Seven quantum particles joined as a network of 12 bonds: bounds from springs

Seven distinguishable particles of mass 1 move in the two-dimensional continuum at zero total momentum. They are bonded along 12, 13, 15, 16, 25, 26, 34, 35, 36, 45, 46, 47, and H = Σpᵢ²/2mᵢ + Σ_bonds v(r), with ħ = 1. Bound the ground-state energy E for v = ln r and v = r.

Bounds are rounded outwards (lower ones down, upper ones up), and the constants in their formulas in the safe direction. Percentages come from the printed numbers.

If the kinetic energy is at least Σap², with each p conjugate to its bond, then E is at least the sum of the lowest levels e(a) of ap² + v. The naive split divides each particle's 1/2m equally among its bonds. Any springs kr²/2 on the bonds give a split that wastes nothing: if their ground state has ⟨r²⟩ = D on a bond, then a = kD²/2 and p = Σₗ⟨rₗ·r⟩pₗ/⟨r²⟩ (optimized Hall–Post). In the tables D, a and e are rounded down in turn, and sums count each bond of a row. For k = 1 the normal modes' z = ω² solve (z − 4)(z⁵ − 20z⁴ + 151z³ − 526z² + 809z − 392) = 0, and are 0.859, 3.04, 4, 4.40, 5.53, 6.17, so Σω = ΣD ≈ 11.60.
bonds | naive a | D | a
12 | 1/8 + 1/6 = 7/24 | 0.957873 | 0.458760
13 | 1/8 + 1/8 = 1/4 | 0.915097 | 0.418701
15, 16 | 1/8 + 1/8 = 1/4 | 0.909642 | 0.413724
25, 26 | 1/6 + 1/8 = 7/24 | 0.977315 | 0.477572
34 | 1/8 + 1/8 = 1/4 | 0.931997 | 0.434309
35, 36 | 1/8 + 1/8 = 1/4 | 0.910116 | 0.414155
45, 46 | 1/8 + 1/8 = 1/4 | 0.950965 | 0.452167
47 | 1/8 + 1/2 = 5/8 | 1.302640 | 0.848435

For v = ln r, scaling gives e(a) ≥ 0.526508 + (ln a)/2. The best springs obey k ∝ 1/D, solved by iteration (0.07 s) and rounded.
bond | naive e | e at k = 1 | tuned k | D | a | e
12 | −0.0896 | 0.1368 | 0.93 | 0.98736 | 0.45331 | 0.1309
13 | −0.1667 | 0.0912 | 1 | 0.91946 | 0.42270 | 0.0959
15 (×2) | −0.1667 | 0.0852 | 1 | 0.92042 | 0.42358 | 0.0970
25 (×2) | −0.0896 | 0.1569 | 0.91 | 1.01318 | 0.46707 | 0.1458
34 | −0.1667 | 0.1095 | 0.96 | 0.95887 | 0.44132 | 0.1175
35 (×2) | −0.1667 | 0.0857 | 1 | 0.91917 | 0.42243 | 0.0956
45 (×2) | −0.1667 | 0.1296 | 0.93 | 0.98641 | 0.45244 | 0.1299
47 | 0.2915 | 0.4443 | 0.52 | 1.76507 | 0.81002 | 0.4211
Summing over bonds gives E ≥ −1.3109 (naive), 1.6966 (k = 1) and 1.7020 (tuned k). Parabolas α + 1.18 kr²/2 that touch v lie above it, so envelope theory gives Σα + Σω ≤ −6.4425 + 11.0341 × √1.18, and E ≤ 5.5437. A Gaussian with variances sD has ⟨H⟩ ≤ 2.7586/s + 6 ln s + 0.74258, so E ≤ 2.0804 at s = 0.46. Write it as exp(−ρ²/4s). Any function of this hyperradius ρ sees at most −0.91954∇² + 12 ln ρ − 13.653 in 12 dimensions, the operator that reproduces those terms, so E ≤ 1.9989.
Thus 1.7020 ≤ E ≤ 1.9989. Relative to ⟨T⟩ = 6, the three splits fall short by 55%, 5.0% and 4.9%, and the envelope misses by 59%. Tuning the springs closes 2% of the gap left at k = 1.

For v = r, scaling gives e(a) ≥ 1.73721 a^(1/3). The best springs obey k ∝ 1/√D, solved by iteration (0.07 s) and rounded.
bond | naive e | e at k = 1 | tuned k | D | a | e
12 | 1.152 | 1.33982 | 0.97 | 0.970288 | 0.456607 | 1.33772
13 | 1.094 | 1.29963 | 1 | 0.917045 | 0.420485 | 1.30147
15 (×2) | 1.094 | 1.29446 | 1 | 0.914278 | 0.417952 | 1.29885
25 (×2) | 1.152 | 1.35789 | 0.96 | 0.992596 | 0.472918 | 1.35346
34 | 1.094 | 1.31558 | 0.98 | 0.943510 | 0.436203 | 1.31749
35 (×2) | 1.094 | 1.29491 | 1 | 0.914128 | 0.417815 | 1.29871
45 (×2) | 1.094 | 1.33337 | 0.97 | 0.965651 | 0.452253 | 1.33345
47 | 1.485 | 1.64459 | 0.79 | 1.453941 | 0.835008 | 1.63587
Summing over bonds gives E ≥ 13.693 (naive), 16.16088 (k = 1) and 16.16149 (tuned k). Parabolas α + 1.06 kr²/2 that touch v lie above it, so envelope theory gives Σα + Σω ≤ 5.879 + 11.368 × √1.06, and E ≤ 17.584. A Gaussian with variances sD has ⟨H⟩ ≤ 2.8419/s + 14.918 √s, so E ≤ 16.223 at s = 0.526. Functions of its hyperradius see at most −0.94730∇² + 4.3971 ρ in 12 dimensions, so E ≤ 16.208.
Thus 16.16149 ≤ E ≤ 16.208. Relative to the best upper bound, the three splits fall short by 16%, 0.29% and 0.29%, and the envelope misses by 8.5%. Tuning the springs closes 1% of the gap left at k = 1.